Rydberg blockade on a king's graph with vacancies (13 atoms), at detuning Δ = 0

13 atoms sit on a square grid of spacing 1 (dots are empty):
  1  .  2  3
  4  5  .  6
  7  8  9 10
 11 12  . 13
A radius of 1.6 blockades 25 pairs. No such pair may be doubly excited. In units of half the Rabi frequency, H = −Σ σˣᵢ − Δk on the allowed configurations, where k counts excited atoms and Δ = 0. Bound the lowest energy E₀.

Bounds, including those on Hψ/ψ, ⟨k⟩ and the cliques' levels, are rounded outwards (lower ones down, upper ones up). Widths come from the printed bounds.

Keeping the blockade only inside the cliques {1,4,5}, {2,3,6}, {7,8,11,12}, {9,10,13} enlarges the space, which can only lower the energy. Each clique is then a superatom whose drive grows as √size, with lowest level −√4 = −2 and −√3 > −1.733, so E₀ ≥ −2 − 3×1.733 = −7.199.

Off-diagonal elements are ≤ 0, so E₀ ≥ min Hψ/ψ for any ψ > 0 (Barta). The N(k) configurations with k excitations leave at most F(k) atoms free to be excited. Take ψ = 0.58ᵏ. Then Hψ/ψ (last column) is lowest for an excited set that leaves the most free:
k | N | such a set | its free atoms | F | −k/0.58 − 0.58F ≥
0 | 1 | {} | {1…13} | 13 | −7.54
1 | 13 | {1} | {2,3,6…13} | 10 | −7.53
2 | 53 | {1,2} | {7…13} | 7 | −7.51
3 | 82 | {1,2,10} | {7,8,11,12} | 4 | −7.5
4 | 42 | {1,2,7,9} | {} | 0 | −6.9
So this ψ gives E₀ ≥ −7.54. From above, ψ = 0.55ᵏ weights the rows by N×0.3025ᵏ ≈ 1, 3.93, 4.85, 2.27, 0.352. The unrounded weights give ⟨k⟩ ≥ 1.761, so E₀ ≤ −(2/0.55)⟨k⟩ ≤ −6.40.

Now let ψ be any function of k. Barta gives E₀ ≥ −7.46 if every ratio r(k) = ψ(k+1)/ψ(k) has F(k)r(k) ≤ 7.46 − k/r(k−1). Rounding each down:
  r(0) = 7.46/13 → 0.573
  r(1) = (7.46 − 1/0.573)/10 → 0.571
  r(2) = (7.46 − 2/0.571)/7 → 0.565
  r(3) = (7.46 − 3/0.565)/4 → 0.537
and finally 7.46 − 4/0.537 ≈ 0.011 ≥ 0. This is a tridiagonal eigenproblem with squared off-diagonals (k+1)F(k) = 13, 20, 21, 16. Rayleigh's upper bound replaces F(k) by its mean (k+1)N(k+1)/N(k), giving 13, 2²×53/13 ≈ 16.3, 3²×82/53 ≈ 13.9, 4²×42/82 ≈ 8.20.

Or each excited atom brings its own factor:
atoms | neighbours | factor | true occupation ≈
1 | 1: {4,5} | 0.65 | 0.28
3 | 3: {2,6} | 0.58 | 0.22
13 | 13: {9,10} | 0.58 | 0.26
2 | 2: {3,5,6} | 0.58 | 0.16
10 | 10: {6,9,13} | 0.58 | 0.15
11 | 11: {7,8,12} | 0.54 | 0.19
4 | 4: {1,5,7,8} | 0.54 | 0.12
6 | 6: {2,3,9,10} | 0.58 | 0.09
12 | 12: {7,8,9,11} | 0.54 | 0.14
7 | 7: {4,5,8,11,12} | 0.46 | 0.08
5 | 5: {1,2,4,7,8,9} | 0.54 | 0.06
8 | 8: {4,5,7,9,11,12} | 0.46 | 0.06
9 | 9: {5,6,8,10,12,13} | 0.58 | 0.06
Of the 191 configurations, none is worse than the first of these three:
  none excited, all free: −0.65 − 6×0.58 − 4×0.54 − 2×0.46 ≥ −7.210
  {13} excited, {1…8,11,12} free: −1/0.58 − 0.65 − 3×0.58 − 4×0.54 − 2×0.46 ≥ −7.195
  {3} excited, {1,4,5,7…13} free: −1/0.58 − 0.65 − 4×0.54 − 2×0.46 − 3×0.58 ≥ −7.195
So E₀ ≥ −7.210, against −7.54 with one factor.

Barta's and Rayleigh's bounds, each optimized separately, with parameters counted after symmetry and widths relative to the 6.5677 that driving provably gains:
  ψ(k), from the two tridiagonal eigenvalues (4 parameters): [−7.4560, −6.4191], 16%
  a factor per excited atom (13 parameters): [−7.1828, −6.5497], 9.6%
  × a function of k (16 parameters): [−6.9929, −6.5524], 6.7%
  × a factor per free atom (25 parameters): [−6.6544, −6.5671], 1.3%
  × pair factors at distance 2 in the blockade graph (48 parameters, 0.1 s): [−6.6198, −6.5674], 0.80%
  eigenvector (all 191 configurations): [−6.5678, −6.5677]

Eigenvectors also give E₀ ≥ −6.1215 at Δ = −0.25 and −7.0542 at 0.25. By concavity in Δ, the ground state's ⟨k⟩ lies between 4(6.5677 − 6.1215) = 1.7848 and 4(7.0542 − 6.5677) = 1.946.